Spectral gap of a quantum graph with ten vertices and 17 wires

The wires are AB, AC, BD, BG, CD, CH, CI, DE, DI, FJ, HI of length 1; AD, DF, EH, EI, FG, GH of length 2. The Hamiltonian is −d²/dx², with ψ continuous and outgoing slopes that add up to zero at each vertex, so λ₁ = 0. Bound the gap λ₂. How far does it rise when two vertices are merged?

Bounds are rounded outwards (lower ones down, upper ones up). Percentages and ratios come from the printed bounds.

Cutting FJ disconnects the graph, so rearrangement compares it only with an interval of the same length 23 (Nicaise): λ₂ ≥ π²/529 ≥ 0.0186.

From above, take ψ linear on each wire, with A = −2, B = 0, C = −3, D = −1, E = −4, F = 10, G = 3, H = −3, I = −3, J = 12.

wire | ℓ | ∫ψ′² | ∫ψ | ∫ψ²
AB | 1 | 4 | −1 | 4/3
AC | 1 | 1 | −5/2 | 19/3
AD | 2 | 1/2 | −3 | 14/3
BD | 1 | 1 | −1/2 | 1/3
BG | 1 | 9 | 3/2 | 3
CD | 1 | 4 | −2 | 13/3
CH | 1 | 0 | −3 | 9
CI | 1 | 0 | −3 | 9
DE | 1 | 9 | −5/2 | 7
DF | 2 | 121/2 | 9 | 182/3
DI | 1 | 4 | −2 | 13/3
EH | 2 | 1/2 | −7 | 74/3
EI | 2 | 1/2 | −7 | 74/3
FG | 2 | 49/2 | 13 | 278/3
FJ | 1 | 4 | 11 | 364/3
GH | 2 | 18 | 0 | 6
HI | 1 | 0 | −3 | 9
all | 23 | 281/2 | −2 | 1165/3

With its mean removed, λ₂ ≤ (281/2)/(1165/3 − (−2)²/23) = 19389/53566 ≤ 0.3620.

On all such functions, ∫ψ′² − 0.33∫ψ² has the diagonal (2.06, 2.67, 3.56, 4.12, 1.45, 1.45, 1.45, 2.34, 2.95, 0.89) and the off-diagonals −1.055 for ℓ = 1 and −0.61 for ℓ = 2. Of its pivots 2.06, 2.13, 2.88, 2.04, 0.905, 1.16, −0.528, 7.11, 5.83, 0.071, one is negative, so these functions' gap exceeds 0.33. The rest of a general ψ vanishes at the vertices, adds its energy without a cross term, and costs at least π²/4. By Cauchy–Schwarz, 1/λ₂ ≤ 1/0.33 + 4/π², so λ₂ ≥ 0.2910. Dividing the wires into equal elements, the same two arguments give:

length | nodes | lower | upper | width/upper | time
1 | 16 | 0.331 | 0.344 | 3.8% | 2 ms
1/2 | 39 | 0.3332 | 0.3361 | 0.86% | 2 ms
1/4 | 85 | 0.33364 | 0.33436 | 0.22% | 6 ms
1/8 | 177 | 0.33373 | 0.33392 | 0.057% | 20 ms

On a wire of length ℓ, a solution of energy k² is fixed by its end values, which allows an exact count. The number of levels below k² is Σ⌊kℓ/π⌋ plus the number of negative Gaussian pivots of the vertex matrix with diagonal Σ cot kℓ and off-diagonals −1/sin kℓ.

Here every kℓ is below π, so only the pivots count.

k | pivots, A to J | count
0.57772 | 3.51, 3.65, 4.93, 3.23, 1.38, 1.77, −1.99, 8.62, 8.50, 5.0×10⁻⁵ | 1
0.57773 | 3.51, 3.65, 4.93, 3.23, 1.38, 1.77, −1.99, 8.62, 8.50, −1.3×10⁻⁵ | 2

The count alone gives 0.333760 ≤ λ₂ ≤ 0.333772, and its lower bound is 18 times the first one.

Merging is one constraint, so the new gap lies between λ₂ and λ₃. The same count gives λ₃ ≤ 0.7409, and is repeated for eight of the 45 pairs, starting where the trial ψ differs most.

merged | trial ψ at its vertices | new λ₂ ≥ | new λ₂ ≤ | change of midpoint
E with J | −4, 12 | 0.66515 | 0.66516 | +99%
C with F | −3, 10 | 0.65245 | 0.65246 | +95%
D with F | −1, 10 | 0.64308 | 0.64309 | +93%
G with H | 3, −3 | 0.41884 | 0.41885 | +25%
B with G | 0, 3 | 0.36169 | 0.36170 | +8.4%
C with D | −3, −1 | 0.34445 | 0.34447 | +3.2%
A with H | −2, −3 | 0.33620 | 0.33621 | +0.73%
C with H | −3, −3 | 0.33387 | 0.33388 | +0.03%

Among these, the largest rise is 99%, for E with J.